Three qubits on a triangle with antisymmetric exchange, and one mode with transverse coupling

With Pauli matrices X, Y, Z and an untruncated oscillator a, in units of a's quantum,
H = 0.5(Z₁ + Z₂ + Z₃) + 0.25(X₁Z₂ − Z₁X₂ − X₁Z₃ + Z₁X₃ + X₂Z₃ − Z₂X₃) + a†a + 0.8(X₁ + X₂ + X₃)(a + a†).
Bound the ground energy E from below, by sums of squares and by constraints on the ground state's moments.

Bounds are rounded outwards (lower ones down, upper ones up). Gaps and percentages come from the printed numbers, unless stated otherwise.

H is real and commutes with the relabelling (2 → 1, 3 → 2, 1 → 3) and the relabelling (3 → 1, 1 → 2, 2 → 3). A Ritz state with up to 25 quanta gives E ≤ −5.861874, which is S ≈ 4.36 below the uncoupled level at −1.500. Dropping the square A†A with A = 0.8(X₁ + X₂ + X₃) + a leaves −1.92 + 0.5(Z₁ + Z₂ + Z₃) − 1.28(X₁X₂ + X₁X₃ + X₂X₃) + 0.25(X₁Z₂ − Z₁X₂ − X₁Z₃ + Z₁X₃ + X₂Z₃ − Z₂X₃), so E ≥ −5.9347, a gap of 0.017 S.

Any other squares A†A may be dropped too, if what remains acts on the qubits alone. Letting A combine a, a† and qubit operators of the same symmetry gives −5.8678, closing 92% of that gap. Further terms in A, the best pair first, with the runners-up in brackets:
(X₁X₂a + X₁X₃a + X₂X₃a) and (X₁X₂a† + X₁X₃a† + X₂X₃a†): −5.86283, 99% closed (in their place, the pair with (Z₁Z₂a + Z₁Z₃a + Z₂Z₃a) would reach about −5.86570 and that with (Y₁Y₂a + Y₁Y₃a + Y₂Y₃a) −5.86632).
Z₁Z₂Z₃a and Z₁Z₂Z₃a†: −5.86241, 99% closed (in their place, the pair with (Y₁Y₂Z₃a + Y₁Z₂Y₃a + Z₁Y₂Y₃a) would reach about −5.86246 and that with (Z₁Z₂a + Z₁Z₃a + Z₂Z₃a) −5.86250).

Allowing every A that is linear in the oscillator is the same as minimizing ⟨H⟩ over moments of degree 2 with all ⟨A†A⟩ ≥ 0, and gives −5.86202. An eigenstate also has ⟨[H, O]⟩ = 0, which that optimum violates. Of the most violated cases, these four gain most, with shares from unrounded bounds:
[H, X₁Z₂a] = −0.8Z₂ − 0.8iX₁Y₂ − 0.8X₁Z₂X₃ − X₁Z₂a + iY₁Z₂a − 0.5i(X₁Y₂Z₃a − Y₁Z₂X₃a) − 1.6i(X₁Y₂a² + X₁Y₂a†a) has the mean 0.0025. Imposed alone, it closes 1.6% of what is left.
[H, Z₁X₂a] = −0.8Z₁ − 0.8iY₁X₂ − 0.8Z₁X₂X₃ − Z₁X₂a + iZ₁Y₂a + 0.5i(Y₁X₂Z₃a − Z₁Y₂X₃a) − 1.6i(Y₁X₂a² + Y₁X₂a†a) has the mean 0.0025. Imposed alone, it closes 1.6% of what is left.
[H, X₁Y₂Y₃a] = −0.8Y₂Y₃ + 0.8i(X₁Y₂Z₃ + X₁Z₂Y₃) − 0.5i(X₂Y₃a − Y₂X₃a) − i(X₁X₂Y₃a + X₁Y₂X₃a − Y₁Y₂Y₃a) − X₁Y₂Y₃a + 1.6i(X₁Y₂Z₃a² + X₁Y₂Z₃a†a + X₁Z₂Y₃a² + X₁Z₂Y₃a†a) has the mean 0.0027. Imposed alone, it closes under 1% of what is left.
[H, X₁Z₂Z₃a] = −0.8Z₂Z₃ − 0.8i(X₁Y₂Z₃ + X₁Z₂Y₃) − 0.5i(X₁Y₂a − X₁Y₃a) − X₁Z₂Z₃a + iY₁Z₂Z₃a − 1.6i(X₁Y₂Z₃a² + X₁Y₂Z₃a†a + X₁Z₂Y₃a² + X₁Z₂Y₃a†a) has the mean −0.0023. Imposed alone, it closes under 1% of what is left.
A ground state has ⟨O†[H, O]⟩ ≥ 0 as well, since O cannot lower its energy. One case limits the fourth moment:
O = a²: ⟨1.6(X₁a†²a + X₂a†²a + X₃a†²a) + 2a†²a²⟩ ≤ 0.

In the table O runs over the products whose commutator fits the degree, and ⟨Oᵢ†[H, Oⱼ]⟩ is a positive matrix. A row keeps the bound from a subset of its constraints if that came out higher.
constraints | moments | lower bound | gap/S | time
degree 2: squares | 75 | −5.86202 | 3.3e-5 | 30 ms
and [H, O] | 75 | −5.861966 | 2.1e-5 | 30 ms
and O†[H, O] | 75 | −5.861966* | 2.1e-5 | 0.2 s
degree 4: squares alone | 185 | −5.86202 | 3.3e-5 | 0.2 s
and O†[H, O] for O = a² | 185 | −5.861955 | 1.9e-5 | 0.2 s
and [H, O] | 185 | −5.861901 | 6.2e-6 | 0.2 s
and O†[H, O] | 185 | −5.861901* | 6.2e-6 | 5 s
*Proved, but the solver was too inaccurate to tell whether these constraints give more.
Squares of degree 4 alone gain nothing, as their quartic terms cannot cancel. The solver's residuals are bounded with the ground state's ‖aᵏψ‖ ≤ 2.4ᵏ, which follows from taking those powers for O. Maximizing ⟨H⟩ under the last row's constraints gives E ≤ −5.8608 with no trial state.

With ⟨H⟩ held below the Ritz bound, the sixth row encloses these moments of the equal mixture of ground states:
moment | first row's optimum (uncertified) | proved
⟨Z₁⟩ | −0.136 | [−0.1361, −0.1358]
⟨X₁Z₂⟩ | within 1e-4 of 0 | [−0.14, 0.14]
⟨Z₁X₂⟩ | within 1e-4 of 0 | [−0.14, 0.14]
⟨X₁a⟩ | −2.356 | [−2.3559, −2.3553]
⟨a²⟩ | 5.653 | [5.652, 5.654]
⟨a†a⟩ | 5.649 | [5.647, 5.650]